Bounds on the lowest ²B₃u and ⁴B₁g levels of He₄⁵⁺ (R × 5R/4 rectangle, R = 1.25 bohr)

Three electrons move in the continuum around fixed nuclei: He(1), He(2), He(3) and He(4) go round a rectangle, whose side He(1)–He(2) is R and whose side He(2)–He(3) is 5R/4, where R = 1.25. In atomic units Ĥ = h₁ + h₂ + h₃ + 1/r₁₂ + 1/r₁₃ + 1/r₂₃, with h = −∇²/2 − 2/r_He(1) − 2/r_He(2) − 2/r_He(3) − 2/r_He(4). Energies omit the nuclear repulsion, 2·4/1.25 + 2·4/1.5625 + 2·4/2.001 ≈ 15.518. The point group is D2h, with He(1) at (−0.78, −0.63, 0), He(2) at (−0.78, 0.63, 0), He(3) at (0.78, 0.63, 0) and He(4) at (0.78, −0.63, 0). In each of the sectors ²B₃u (transforming like x) and ⁴B₁g (transforming like xy), the levels are E₀ ≤ E₁ ≤ …, with each multiplet counted once. Enclose E₀.

Bounds are rounded outwards (lower ones and ρ down, upper ones up). Percentage gaps come from the printed numbers.

The simplest bound unites the centres. With the hydrogen-like g_A = −∇²/2 − 8/r_A, h = (1/4)g_He(1) + (1/4)g_He(2) + (1/4)g_He(3) + (1/4)g_He(4), so dropping the repulsion and filling each g's shells gives at least −72 for doublets (1s² 2s) and −48 for quartets (1s 2s 2p). The states of h below −1.51 are counted by the eigenvalues above 1 of its Birman–Schwinger kernel. Expanding that in 2024 Sturmians, with a bound on the rest, shows that eigenvalue number 29 is at most 0.974, so there are only 28: 7×ag + 5×b₃u + 5×b₂u + 2×b₁g + 4×b₁u + 2×b₂g + 2×b₃g + au. Gaussian orbitals |i⟩ approximate those, and 2×b₂u + 2×b₃u + 3×ag + b₂g + b₃g more allow for correlation. Bounds on their residuals prove h ≥ Σ eᵢ|i⟩⟨i| − 1.51(1 − P), where P projects on all 37. These are the main ones used below, with their radius about the centre of charge and their e:

orbital | √⟨r²⟩ | e
1ag | 1.01 | −6.702
1b₃u | 1.17 | −5.839
1b₂u | 1.21 | −5.344
1b₁g | 1.32 | −4.554
1b₁u | 1.4 | −3.954
2b₃u | 2.3 | −2.725
2b₂u | 2.3 | −2.601
3b₂u | 2.1 | −2.311

Without repulsion a configuration has its bare energy, the sum of its e. Bazley's projection restores part of the repulsion: by Cauchy–Schwarz, 1/r₁₂ is at least the operator that is (Q r₁₂ Q)⁻¹ on a set Q of orbital pairs and 0 elsewhere. One use of it is to split Ĥ into pairs, as half the sum of hᵢ + hⱼ + 2/rᵢⱼ. Each term is then above −11.334 (³B₃u) as a triplet and −11.775 (¹Ag) as a singlet. That gives (3/4)(−11.334 − 11.775) ≥ −17.332 for doublets, which have on average 3/2 pairs of each kind, and (3/2)(−11.334) ≥ −17.001 for quartets, whose three pairs are all triplets. With the three projected repulsions kept together, a state with an electron outside P is only known to lie above the other two electrons' bound plus that electron's −1.51. That is a ceiling on the bounds, at −12.538 − 1.51 = −14.048 for doublets and −11.927 − 1.51 = −13.437 for quartets. With all pairs in Q, the sectors with the lowest bounds are:

sector | lowest configuration | bare | configurations | E₀ ≥
²B₃u | (1ag)² 1b₃u | −6.702 − 6.702 − 5.839 = −19.243 | 2250 | −16.927
²B₂u | (1ag)² 1b₂u | −6.702 − 6.702 − 5.344 = −18.748 | 2250 | −16.466
²Ag | 1ag (1b₃u)² | −6.702 − 5.839 − 5.839 = −18.380 | 2368 | −16.150
²B₁g | (1ag)² 1b₁g | −6.702 − 6.702 − 4.554 = −17.958 | 2128 | −15.871
²B₁u | (1ag)² 1b₁u | −6.702 − 6.702 − 3.954 = −17.358 | 2068 | −15.207
⁴B₁g | 1ag 1b₃u 1b₂u | −6.702 − 5.839 − 5.344 = −17.885 | 1028 | −15.960
⁴B₂u | 1ag 1b₃u 1b₁g | −6.702 − 5.839 − 4.554 = −17.095 | 999 | −15.217
⁴B₃u | 1ag 1b₂u 1b₁g | −6.702 − 5.344 − 4.554 = −16.600 | 999 | −14.741
⁴B₂g | 1ag 1b₃u 1b₁u | −6.702 − 5.839 − 3.954 = −16.495 | 931 | −14.638
⁴B₃g | 1ag 1b₂u 1b₁u | −6.702 − 5.344 − 3.954 = −16.000 | 931 | −14.128

The next bare energies in ²B₃u are 1ag 1b₂u 1b₁g at −16.600, 1b₃u (1b₂u)² at −16.527 and (1ag)² 2b₃u at −16.129. The next bare energies in ⁴B₁g are 1ag 1b₃u 2b₂u at −15.142, 1ag 1b₃u 3b₂u at −14.852 and 1ag 1b₂u 2b₃u at −14.771. With Q limited to pairs of the lowest orbitals (48 s in all), the ceiling and the first two levels' bounds are:

orbitals | ²B₃u ceiling | E₀ ≥ | E₁ ≥ | ⁴B₁g ceiling | E₀ ≥ | E₁ ≥
2 | −14.127 | −17.124 | −16.602 | −13.557 | −17.318 | −14.773
3 | −14.109 | −17.104 | −16.011 | −13.483 | −16.103 | −14.756
4 | −14.104 | −17.074 | −15.467 | −13.478 | −16.081 | −14.570
6 | −14.085 | −17.030 | −15.301 | −13.458 | −16.054 | −14.550
9 | −14.076 | −17.012 | −15.292 | −13.457 | −16.030 | −14.549
13 | −14.073 | −16.993 | −14.788 | −13.452 | −16.011 | −13.770
28 | −14.064 | −16.970 | −14.656 | −13.446 | −15.994 | −13.677
32 | −14.054 | −16.949 | −14.626 | −13.442 | −15.975 | −13.666
37 | −14.048 | −16.927 | −14.609 | −13.437 | −15.960 | −13.648

For a normalized ψ of K symmetrized correlated Gaussians, λ = ⟨Ĥ⟩ is an upper bound and r = (Ĥ − λ)ψ is the residual. If λ < ρ ≤ E₁, then (Ĥ − E₀)(Ĥ − ρ) ≥ 0, which gives Temple's E₀ ≥ λ − ‖r‖²/(ρ − λ). Even with half its kinetic energy, h is certified to stay above −9.1. So with T the electrons' kinetic energy and any s > 0, Ĥ + c ≥ (T + s)/2 for c = 27.3 + s/2. Dividing the product by Ĥ + c discounts the residual's short wavelengths, and gives the weighted bound E₀ ≥ λ − μ(ρ + c)/(ρ − λ) for a certified μ ≥ 2⟨r|(T + s)⁻¹|r⟩. Both norms are rounded up far enough to cover the rounding of λ.

²B₃u has ρ = −14.609, s = 5 and c = 29.8:

K | λ | ‖r‖² | μ | Temple's bound | weighted bound | seconds
2 | −16.548 | 13.8 | 0.425 | −23.67 | −19.878 | 0.4
4 | −16.694 | 11.2 | 0.231 | −22.07 | −18.378 | 0.8
8 | −16.776 | 8.71 | 0.122 | −20.80 | −17.632 | 1.9
16 | −16.826 | 5.58 | 0.0458 | −19.35 | −17.140 | 5.1
32 | −16.843 | 3.54 | 0.0167 | −18.43 | −16.957 | 16
64 | −16.8498 | 2.13 | 0.00476 | −17.801 | −16.8821 | 58
128 | −16.85161 | 1.10 | 0.00130 | −17.343 | −16.86042 | 220

In the last row ρ − λ = 2.24261, so the weighted bound subtracts 0.00130·15.191/2.24261 ≤ 0.00881.

⁴B₁g has ρ = −13.648, s = 5 and c = 29.8:

K | λ | ‖r‖² | μ | Temple's bound | weighted bound | seconds
2 | −15.614 | 15.4 | 0.462 | −23.45 | −19.410 | 0.4
4 | −15.805 | 10.9 | 0.194 | −20.86 | −17.258 | 0.8
8 | −15.881 | 7.63 | 0.0818 | −19.30 | −16.473 | 1.9
16 | −15.916 | 5.70 | 0.0336 | −18.43 | −16.156 | 5.4
32 | −15.9295 | 3.20 | 0.00969 | −17.34 | −15.9982 | 18
64 | −15.9333 | 1.82 | 0.00251 | −16.730 | −15.9511 | 60
128 | −15.93425 | 0.786 | 0.000606 | −16.279 | −15.93854 | 220

In the last row ρ − λ = 2.28625, so the weighted bound subtracts 0.000606·16.152/2.28625 ≤ 0.00429.

Here are the lower bounds together. In brackets is each one's gap to the best upper bound, relative to the ionization energy (the ion's ground energy, from a separate trial function, less this level's upper bound: −12.509 + 16.851 = 4.342 for ²B₃u) and the mean electron repulsion (1.891 for ⁴B₁g).

method | ²B₃u | ⁴B₁g
united centres | −72 (1270%) | −48 (1696%)
bare | −19.243 (55%) | −17.885 (103%)
pairs | −17.332 (11%) | −17.001 (56%)
Bazley, 37 orbitals | −16.927 (1.7%) | −15.960 (1.4%)
Temple | −17.343 (11%) | −16.279 (18%)
weighted | −16.86042 (0.20%) | −15.93854 (0.23%)
E₀ ∈ | [−16.86042, −16.85161] | [−15.93854, −15.93425]

⁴B₁g − ²B₃u is in [0.91307, 0.92617], and the first row whose bound on ⁴B₁g proves that order is "Bazley, 37 orbitals". Adding at least 15.518 for the centres puts ²B₃u above −1.343, at least 4.657 above separated ground-state He⁺ + He⁺ + He⁺ + He²⁺ (−2 − 2 − 2 = −6). Adding at least 15.518 for the centres puts ⁴B₁g above −0.421, at least 5.579 above separated ground-state He⁺ + He⁺ + He⁺ + He²⁺. The lowest doublet is ²B₃u, as the same methods give ²B₂u ≥ −16.466, ²Ag ≥ −16.150, ²B₁g ≥ −15.871 and at least −15.207 in every other sector. The lowest quartet is ⁴B₁g, as the same methods give ⁴B₂u ≥ −15.217, ⁴B₃u ≥ −14.741, ⁴B₂g ≥ −14.638 and at least −14.128 in every other sector. The last trial functions have these means, which are not bounds (Σ runs over the electrons or their pairs, and equivalent centres are averaged):

state | kinetic energy | r₁₂ | Σ1/rᵢⱼ | Σ1/r_He(1)
²B₃u | 6.042 | 1.63 | 2.251 | 3.143
⁴B₁g | 7.242 | 1.77 | 1.891 | 3.133